Closed walks for free fermions on a triangle with three tails

Each site has one fermion mode, and the number of particles is free. Enclose the lowest eigenvalue E₀ of
  (a) H = (c₁†c₂ + c₁†c₃ − c₁†c₄ + c₂†c₃ − c₂†c₅ − c₃†c₆ + h.c.)
  (b) H = (c₁†c₂ + c₁†c₃ − 2c₁†c₄ + c₂†c₃ − 2c₂†c₅ − 2c₃†c₆ + h.c.)
  (c) H = (−2c₁†c₂ − 2c₁†c₃ − 3c₁†c₄ − 2c₂†c₃ − 3c₂†c₅ − 3c₃†c₆ + h.c.) + c₁†c₁ + c₂†c₂ + c₃†c₃ + c₄†c₄ + c₅†c₅ + c₆†c₆
  (d) H = (−c₁†c₂ − c₁†c₃ − c₁†c₄ − c₂†c₃ − c₂†c₅ − c₃†c₆ + h.c.) + c₁†c₁ + c₂†c₂ + c₃†c₃

Bounds, including intermediate ones, are rounded outwards (lower ones down, upper ones up). Percentages come from the rounded numbers as printed.

(a) Let T be the one-particle matrix. Filling its negative levels gives E₀ = (tr T − S)/2, with S = tr |T|. S is bounded through the traces of powers of T, which are sums over closed walks. Here tr T = 0. Applied to each site's unit vector, T, T² and T³ give
  site 1 (and 2, 3, in another order): (0, 1, 1, −1, 0, 0), (3, 1, 1, 0, −1, −1), (2, 5, 5, −3, −1, −1)
  site 4 (and 5, 6): (−1, 0, 0, 0, 0, 0), (0, −1, −1, 1, 0, 0), (−3, −1, −1, 0, 1, 1)
Their squared norms add up to tr T² = 3·3 + 3 = 12, tr T⁴ = 3·13 + 3·3 = 48 and tr T⁶ = 3·65 + 3·13 = 234. By Hölder's inequality, √((tr T²)³/tr T⁴) ≤ S ≤ √(n tr T²) for n sites. That is √(12³/48) ≤ S ≤ √(6·12), or 6 ≤ S ≤ 8.4853.

By the rows' sums of absolute values, every level has a size x between 0 and 3. Sum over the levels a polynomial that is nonnegative there, and whose only odd power is x:
  (x − 1)²(3 − x)(x + 5) = −x⁴ + 18x² − 32x + 15, so S ≤ (−48 + 18·12 + 15·6)/32 = 129/16 = 8.0625
  (x² − 3x + 2)²(x² + 6x + 11) = x⁶ − 12x⁴ + 75x² − 108x + 44, so S ≤ (234 − 12·48 + 75·12 + 44·6)/108 = 137/18 ≤ 7.6112
  x(x − 2)²(3 − x)(7x² + 49x + 100) = −7x⁶ + 131x⁴ − 1012x² + 1200x, so S ≥ (7·234 − 131·48 + 1012·12)/1200 = 6.245
Finally, E₀ = −S/2.

Hence −3.8056 ≤ E₀ ≤ −3.1225, a gap of 22% of the upper bound's depth below the spectrum's mean (at 0). Numerically (uncertified) E₀ ≈ −3.6503, so the upper bound has 77% of the slack.

(b) Here tr T = 0. Applied to each site's unit vector, T, T² and T³ give
  site 1 (and 2, 3): (0, 1, 1, −2, 0, 0), (6, 1, 1, 0, −2, −2), (2, 11, 11, −12, −2, −2)
  site 4 (and 5, 6): (−2, 0, 0, 0, 0, 0), (0, −2, −2, 4, 0, 0), (−12, −2, −2, 0, 4, 4)
So tr T² = 3·6 + 3·4 = 30, tr T⁴ = 3·46 + 3·24 = 210 and tr T⁶ = 3·398 + 3·184 = 1746. By Hölder's inequality, √(30³/210) ≤ S ≤ √(6·30), or 11.3389 ≤ S ≤ 13.4165.

Now x ≤ 4:
  (x − 2)²(4 − x)(x + 8) = −x⁴ + 44x² − 144x + 128, so S ≤ (−210 + 44·30 + 128·6)/144 = 313/24 ≤ 13.0417
  (x² − 5x + 6)²(x² + 10x + 31) = x⁶ − 32x⁴ + 583x² − 1500x + 1116, so S ≤ (1746 − 32·210 + 583·30 + 1116·6)/1500 = 12.808
  x(2x − 5)²(4 − x)(36x² + 324x + 845) = −144x⁶ + 4504x⁴ − 56325x² + 84500x, so S ≥ (144·1746 − 4504·210 + 56325·30)/84500 ≥ 11.7791
Finally, E₀ = −S/2.

Hence −6.404 ≤ E₀ ≤ −5.8895, a gap of 8.7% of the upper bound's depth below the spectrum's mean (at 0). Numerically E₀ ≈ −6.3592, so the upper bound has 91% of the slack.

(c) Here tr T = 6. Applied to each site's unit vector, T, T² and T³ give
  site 1 (and 2, 3): (1, −2, −2, −3, 0, 0), (18, 0, 0, −6, 6, 6), (36, −54, −54, −60, 6, 6)
  site 4 (and 5, 6): (−3, 0, 0, 1, 0, 0), (−6, 6, 6, 10, 0, 0), (−60, 6, 6, 28, −18, −18)
So tr T² = 3·18 + 3·10 = 84, tr T⁴ = 3·432 + 3·208 = 1920 and tr T⁶ = 3·10800 + 3·5104 = 47712. By Hölder's inequality, √(84³/1920) ≤ S ≤ √(6·84), or 17.5698 ≤ S ≤ 22.4500.

Now x ≤ 8:
  (2x − 7)²(8 − x)(x + 15) = −4x⁴ + 627x² − 3703x + 5880, so S ≤ (−4·1920 + 627·84 + 5880·6)/3703 ≤ 21.6765
  (x² − 7x + 10)²(x² + 14x + 59) = x⁶ − 68x⁴ + 2211x² − 6860x + 5900, so S ≤ (47712 − 68·1920 + 2211·84 + 5900·6)/6860 ≤ 20.1569
Finally, E₀ = (6 − S)/2.

Hence −7.0785 ≤ E₀ ≤ −5.7849, a gap of 15% of the upper bound's depth below the spectrum's mean (at 3). Numerically E₀ ≈ −6.9301, so the upper bound has 89% of the slack.

(d) Here tr T = 3. Applied to each site's unit vector, T, T² and T³ give
  site 1 (and 2, 3): (1, −1, −1, −1, 0, 0), (4, −1, −1, −1, 1, 1), (7, −5, −5, −4, 1, 1)
  site 4 (and 5, 6): (−1, 0, 0, 0, 0, 0), (−1, 1, 1, 1, 0, 0), (−4, 1, 1, 1, −1, −1)
So tr T² = 3·4 + 3 = 15, tr T⁴ = 3·21 + 3·4 = 75 and tr T⁶ = 3·117 + 3·21 = 414. By Hölder's inequality, √(15³/75) ≤ S ≤ √(6·15), or 6.7082 ≤ S ≤ 9.4869.

Now x ≤ 4:
  (2x − 3)²(4 − x)(x + 7) = −4x⁴ + 139x² − 363x + 252, so S ≤ (−4·75 + 139·15 + 252·6)/363 = 1099/121 ≤ 9.0827
  (2x² − 6x + 3)²(2x² + 12x + 21) = 8x⁶ − 108x⁴ + 594x² − 648x + 189, so S ≤ (8·414 − 108·75 + 594·15 + 189·6)/648 = 73/9 ≤ 8.1112
  x(x − 2)²(4 − x)(x² + 8x + 18) = −x⁶ + 26x⁴ − 232x² + 288x, so S ≥ (414 − 26·75 + 232·15)/288 = 27/4 = 6.75
Finally, E₀ = (3 − S)/2.

Hence −2.5556 ≤ E₀ ≤ −1.875, a gap of 20% of the upper bound's depth below the spectrum's mean (at 3/2). Numerically E₀ ≈ −2.4465, so the upper bound has 84% of the slack.